Saturation field of competing exchange on the stacked Union Jack lattice, J = (0.8, 0.4, −1, 0.6)

Spins 1/2 sit on the infinite stacked Union Jack lattice (identical layers directly above each other). Its 3D cell has two sites (A, B), and A(1,0,0) is A shifted by (1,0,0) cells. Each cell's eight bonds form four symmetry classes:
class 1, J₁ = 0.8: A–A(1,0,0), A–A(0,1,0) (in a layer, making sheets)
class 2, J₂ = 0.4: A–B, A–B(1,0,0), A–B(0,−1,0), A–B(1,−1,0) (in a layer, making sheets)
class 3, J₃ = −1: A–A(0,0,1) (between layers, making chains)
class 4, J₄ = 0.6: B–B(0,0,1) (between layers, making chains)
H = Σ J Sᵢ·Sⱼ − h Σ Sᶻᵢ counts each bond once, with ħ = 1. Bound h*, the least h at which the fully polarized state is a ground state.

Bounds are rounded outwards (lower ones down, upper ones up), and a tiny safety margin can shift even round values. Gaps come from the printed bounds.

Let p₁, p₂, p₃, p₄ average the singlet projector Π = 1/4 − S·S by class, and n average ν = 1/2 − Sᶻ. A cell's energy exceeds the polarized state's by −1.6 p₁ − 1.6 p₂ + p₃ − 0.6 p₄ + 2hn. Since 0 ≤ Πᵢⱼ ≤ νᵢ + νⱼ, and the antiferromagnetic couplings sum to 4.8 at A and 2.8 at B, h* ≤ 4.8.

Give a magnon, or one flipped spin, the amplitudes u = 1, 0 on A, B, changing sign with each step along the first or second axis. A bond's Π is then (Δu)²/2, and by class Σ(Δu)² is 2 × 2² = 8, 4 × 1² = 4, 0 and 0. So h* ≥ (0.8 × 8 + 0.4 × 4)/(2 × 1) = 4.

A search for compact bound states of two, three or four magnons found none that beats one magnon.

Spread the coefficients of −1.6 p₁ − 1.6 p₂ + p₃ − 0.6 p₄ + 2hn over a cluster to make an operator W, perhaps with added terms whose weights cancel over equivalent places. If W ≥ 0, then summing its symmetry copies shows that no state lies below the polarized one, so h* ≤ h. Here is one of 6 clusters tried with tuned weights, the best trade-off of bound and simplicity in its size range:
I, a square with two of its 20 neighbours: A, B, B(0,0,1), A(0,0,1), A(−1,0,0), A(−1,0,1)
The table has the best h at which a search by Newton's method certified each, to 0.001, with the number of free weights in brackets.
cluster | sites | equal weights | tuned weights | added pair terms | added three-site terms | gap relative to 4.000 | seconds
I | 6 | 4.001 | none free | none free | none free | 0.025% | 0.3

At h = 4.01, number the sites of I from 1 to 6 and share out these weights evenly:
Π, class 1, total −1.6: −1.6 over 1–5, 4–6
Π, class 2, total −1.6: −1.6 over 1–2, 2–5, 3–4, 3–6
Π, class 3, total 1: 1 over 1–4, 5–6
Π, class 4, total −0.6: −0.6 over 2–3
ν, A sites, total 4.01: 4.01 over 1, 4, 5, 6
ν, B sites, total 4.01: 4.01 over 2, 3
With 1 to 6 flipped spins, W's lowest levels are 0.0025, 0.17, 1.5, 3.1, 5.0, 8.0. Interval Cholesky factorization proves W ≥ 0.0024 outside the polarized state, where it vanishes, so h* ≤ 4.01. The table's 4.001 comes from a separate certificate at that h, with equal weights.

The best upper bound is the table's entry for I with equal weights, whose certificate isn't printed. So 4.000 ≤ h* ≤ 4.001. The two sides are only 0.001 apart.